A particle in a polyomino of 19 squares

· · · A · ·
· · · B C ·
D E F G H ·
I J K L M ·
N O P Q R S

A to S are unit squares. Bound the lowest eigenvalue λ of the continuum −∇² in the lettered region, with ψ = 0 on its walls. How much does λ rise when one square is removed?

Bounds, including those on each rise, are rounded outwards (lower ones down, upper ones up). Gaps and rises come from the printed bounds.

Enlarging the region lowers λ, so the enclosing 6×5 box gives λ ≥ π²(1/36 + 1/25) ≥ 0.6689. Rounding it into a disc of the same area 19 also lowers it (Faber–Krahn), so λ ≥ 2.4048²π/19 ≥ 0.9562. Along a wall-to-wall chord of length ℓ, the kinetic energy is at least π²/ℓ² per unit probability. Summed over the axis-parallel chords through a point, 1/ℓ² is 1/36 + 1/25 = 61/900 in Q; 1/25 + 1/25 = 2/25 in G and L; 1/36 + 1/16 = 13/144 in R; 1/25 + 1/16 = 41/400 in H and M; 1/36 + 1/9 = 5/36 in N, O and P; 1/25 + 1/9 = 34/225 in D, E, F, I, J and K; and no less in A, B, C and S. So λ ≥ 61π²/900 ≥ 0.6689.

The inscribed 5×3 rectangle DEFGHIJKLMNOPQR gives λ ≤ 34π²/225 ≤ 1.492. A better trial state mixes the normalized ground states of two rectangles, each extended by zero: u₁ on DEFGHIJKLMNOPQR (5×3, level 1.492) and u₂ on BCGHLMQR (2×4, level 3.085). Where they overlap, (∫uᵢuⱼ, ∫∇uᵢ·∇uⱼ) is (0.406, 0.411) for u₁u₂. These are rounded to the safe side, and ψ = 10u₁ + u₂ has ∫ψ² ≥ 109.12 and ∫|∇ψ|² ≤ 160.505, so λ ≤ 1.471.

Hersch's method gives each shared edge its own number p, and adds p∫ψ² over that edge to the energy on one side and −p∫ψ² on the other, which changes nothing in total. Each square then separates into intervals with these Robin coefficients at their ends (∞ at walls), and λ is at least the lowest square's level. The table gives each interval's two coefficients and its ground state, with rounded constants and coordinates measured within the square, and adds up the exact levels, each rounded down.

square | x ends: ground state | y ends: ground state | level ≥
A | (∞, ∞): sin(πx) | (−2.93, ∞): sinh(2.91(1−y)) | 9.869 − 8.485 = 1.384
B | (∞, 0.71): sin(1.92x) | (−1.57, 2.93): sinh(1.52(1−y) + 0.58) | 3.702 − 2.322 = 1.380
C | (−0.71, ∞): sin(0.906(1−x)) | (−0.81, ∞): sin(0.741(1−y)) | 0.821 + 0.548 = 1.369
D | (∞, −0.9): sin(0.542x) | (−0.61, ∞): sin(1.04(1−y)) | 0.294 + 1.082 = 1.376
E | (0.9, −0.31): sin(0.509x + 0.51) | (−0.6, ∞): sin(1.05(1−y)) | 0.259 + 1.108 = 1.367
F | (0.31, −0.29): sinh(0.264x + 1.3) | (−0.46, ∞): sin(1.21(1−y)) | −0.070 + 1.455 = 1.385
G | (0.29, 0.65): cos(0.920x − 0.31) | (−0.32, 1.57): sin(0.723(1−y) + 0.43) | 0.846 + 0.522 = 1.368
H | (−0.65, ∞): sin(0.990(1−x)) | (−0.18, 0.81): cos(0.631y + 0.28) | 0.979 + 0.398 = 1.377
I | (∞, −0.91): sin(0.515x) | (0.61, 0.61): cos(1.05y − 0.53) | 0.265 + 1.105 = 1.370
J | (0.91, −0.31): sin(0.514x + 0.51) | (0.62, 0.6): cos(1.05y − 0.53) | 0.264 + 1.105 = 1.369
K | (0.31, 0.08): cos(0.605x − 0.47) | (0.64, 0.46): cos(1.00y − 0.57) | 0.366 + 1.000 = 1.366
L | (−0.08, 0.73): cos(0.695x + 0.11) | (0.67, 0.32): cos(0.944y − 0.62) | 0.483 + 0.891 = 1.374
M | (−0.73, ∞): sin(0.876(1−x)) | (0.49, 0.18): cos(0.784y − 0.56) | 0.767 + 0.614 = 1.381
N | (∞, −0.9): sin(0.542x) | (∞, −0.61): sin(1.04y) | 0.294 + 1.082 = 1.376
O | (0.9, −0.27): sin(0.564x + 0.56) | (∞, −0.62): sin(1.03y) | 0.318 + 1.057 = 1.375
P | (0.27, 0.12): cos(0.610x − 0.42) | (∞, −0.64): sin(1.00y) | 0.372 + 1.005 = 1.377
Q | (−0.12, 0.75): cos(0.666x + 0.18) | (∞, −0.67): sin(0.963y) | 0.443 + 0.927 = 1.370
R | (−0.75, 2.93): sinh(0.101(1−x) + 0.034) | (∞, −0.49): sin(1.18y) | −0.011 + 1.382 = 1.371
S | (−2.93, ∞): sinh(2.91(1−x)) | (∞, ∞): sin(πy) | −8.485 + 9.869 = 1.384

Hence λ ≥ 1.366, set by K. Subdividing tightens this. Each row below uses the optimal p on its grid for the lower bound, and Rayleigh–Ritz with piecewise biquadratic functions for the upper one. Graded parts grow as 1:3:5:… from both ends.

parts per side | numbers p | functions | lower | upper | gap/upper | time
1 | 27 | 55 | 1.372 | 1.413 | 2.9% | 10 ms
2 equal | 130 | 261 | 1.388 | 1.408 | 1.4% | 20 ms
4 equal | 564 | 1129 | 1.3972 | 1.4058 | 0.61% | 60 ms
8 equal | 2344 | 4689 | 1.4014 | 1.4052 | 0.27% | 0.2 s
8 graded | 2344 | 4689 | 1.4029 | 1.4049 | 0.14% | 0.2 s
16 graded | 9552 | 19105 | 1.40424 | 1.40480 | 0.040% | 1.3 s

The certificate's 1.366 closes 91% of the gap between Faber–Krahn's 0.9562 and the upper bound 1.40480.

Removing a square can only raise λ. The same method encloses the new level, here for seven of the squares, favouring the well-occupied ones, beside the (uncertified) probability that each held before. Rises are measured from [1.40424, 1.40480].

removed | probability | lower | upper | rise
E | 4.1% | 1.726 | 1.730 | 22% to 24%
G | 9.0% | 1.901 | 1.904 | 35% to 36%
J | 13% | 1.889 | 1.892 | 34% to 35%
K | 21% | 2.802 | 2.809 | 99% to 101%
L | 17% | 2.146 | 2.148 | 52% to 53%
M | 3.9% | 1.669 | 1.671 | 18% to 19%
P | 6.6% | 2.054 | 2.060 | 46% to 47%